The Ising ferromagnet in a field on a three-dimensional net with coordination 5 and 6, from its Lee–Yang zeros

The infinite net has sites A, B and C in each cell (r₁,r₂,r₃). The bonds are A–B(1,0,0), A–B(1,−1,0), A–C, A–C(0,−1,0), A–C(0,0,−1), B–C, B–C(0,1,0), B–C(0,0,−1) and their translates, where a bare letter means cell 0. Relative to all spins up, each bond of unlike spins has weight u = e^(−2βJ) = 3/5, and each down spin z = e^(−2βh) = 2/3. Bound p = lim (ln Z)/N per site.

Bounds are rounded outwards (lower ones down, upper ones up), and the table's gaps come from the printed numbers.

By Lee and Yang all zeros lie at z = e^(iθ), so p is the mean of g(x) = ½ ln(1/9 + (2/3)x) over x = 2 − 2cos θ in [0, 4], and g's derivatives alternate in sign. The cluster expansion p = Σ bₖzᵏ gives cₖ = ⟨cos kθ⟩ = −k bₖ, and then ⟨x⟩ = 2 − 2c₁, ⟨x²⟩ = 6 − 8c₁ + 2c₂, and so on.

A cell has two sites of coordination 5 and one site of coordination 6, eight bonds, no triangles and four four-rings. Expanding the density of down spins on Weitz's tree of self-avoiding walks gives, per cell of three sites:
3b₁ = 2u⁵ + u⁶, so c₁ ≈ −0.06739
3b₂ = 2u⁸ + 6u⁹ − 3u¹⁰ − 6u¹¹ − (1/2)u¹², so c₂ ≈ −0.03537
3b₃ = 2u¹¹ + 27u¹² − 2u¹³ − 60u¹⁴ − (34/3)u¹⁵ + 33u¹⁶ + 12u¹⁷ + (1/3)u¹⁸, so c₃ ≈ −0.02244
3b₄ = 2u¹³ + 4u¹⁴ + 90u¹⁵ + 67u¹⁶ − 346u¹⁷ − 285u¹⁸ + 406u¹⁹ + (729/2)u²⁰ − 132u²¹ − 151u²² − 20u²³ − (1/4)u²⁴, so c₄ ≈ −0.01664
3b₅ = 12u¹⁶ + 40u¹⁷ + 241u¹⁸ + 536u¹⁹ − 1374u²⁰ − 3108u²¹ + 2295u²² + 5838u²³ − 1033u²⁴ − (23428/5)u²⁵ − 612u²⁶ + 1350u²⁷ + 471u²⁸ + 30u²⁹ + (1/5)u³⁰, so c₅ ≈ −0.01269
3b₆ = 8u¹⁸ + 52u¹⁹ + 318u²⁰ + 638u²¹ + 2389u²² − 3724u²³ − (131801/6)u²⁴ + 2930u²⁵ + 58485u²⁶ + 13192u²⁷ − 71664u²⁸ − 30914u²⁹ + 40677u³⁰ + 24936u³¹ − (14141/2)u³² − 7068u³³ − 1176u³⁴ − 42u³⁵ − (1/6)u³⁶, so c₆ ≈ −0.01023
The next cₖ are about −0.00850, −0.00724.

For k = 0, 1, …, the moments mₖ = ⟨xᵏ⟩ begin 1, 33356/15625, then about 6.46839, 21.6421, 75.8927, 273.527. The means of (4 − x)xᵏ begin 29144/15625, then about 2.07075, 4.23140, 10.6759, 30.0437. These means, and the rules and series below, use the unrounded cₖ.

A Gauss, Radau or Lobatto rule replaces the spectrum by a few weighted nodes with the same moments up to order K, fixing none, one or both ends of x's range as nodes. The others are the roots of a polynomial that is orthogonal under the weight which vanishes at those ends. The rule integrates a Hermite interpolant of g, whose remainder has one sign, so rules with a node at 0 give lower bounds and the others upper bounds.
K = 1: Lobatto gives 0.4663 g(0) + 0.5337 g(4) ≈ −0.5123 + 0.2726, so p ≥ −0.240.
   Gauss gives g(2.135), so p ≤ 0.215.
K = 2: Radau gives 0.29545 g(0) + 0.70455 g(3.0300) ≈ −0.3246 + 0.2665, so p ≥ −0.059.
   Radau gives 0.6454 g(1.110) + 0.3546 g(4) ≈ −0.0520 + 0.1811, so p ≤ 0.130.
K = 3: Lobatto gives 0.2130 g(0) + 0.5179 g(2.043) + 0.2691 g(4) ≈ −0.234 + 0.100 + 0.137, so p ≥ 0.003.
   Gauss, from the roots of x² − 4.09901x + 2.28211, gives 0.4692 g(0.6645) + 0.53079 g(3.4346) ≈ −0.1385 + 0.2324, so p ≤ 0.094.
K = 4: Radau, from the roots of x² − 5.05007x + 5.16382, gives 0.16488 g(0) + 0.40572 g(1.4241) + 0.42940 g(3.6259) ≈ −0.18114 + 0.01192 + 0.19915, so p ≥ 0.029.
   Radau, from the roots of x² − 3.0936x + 1.1659, gives 0.36516 g(0.4392) + 0.41985 g(2.654) + 0.21499 g(4) ≈ −0.166 + 0.133 + 0.110, so p ≤ 0.077.

Gaps are relative to the last row's midpoint, p ≈ 0.0564.
K | p ≥ | p ≤ | gap/p
5 | 0.042 | 0.069 | 48%
6 | 0.048 | 0.064 | 28%
7 | 0.0519 | 0.0605 | 15%
8 | 0.0538 | 0.0589 | 9.0%
These rules and 8 exact moments took 2 s. Up to K = 2 the lower rules don't beat the trivial p ≥ 0. The cluster expansion begins with about 0.04493 + 0.007861 + 0.002217 + 0.0008216 ≈ 0.05583. Over a range of z, until the bounds grow wide, K = 8 gives:
z | p ≥ | p ≤
1/10 | 0.006923 | 0.006924
1/4 | 0.018089 | 0.018090
1/2 | 0.03923 | 0.03963
2/3 | 0.0538 | 0.0589
3/4 | 0.058 | 0.073

The magnetization is M = ⟨(5/9)/(1/9 + (2/3)x)⟩. That function's derivatives have the opposite signs, so the K = 8 rules swap sides and give 0.811 ≤ M ≤ 0.899. Using only |cₖ| ≤ 1 beyond order 8 would leave a gap of 0.015 in p, 2.9 times the one in the row K = 8.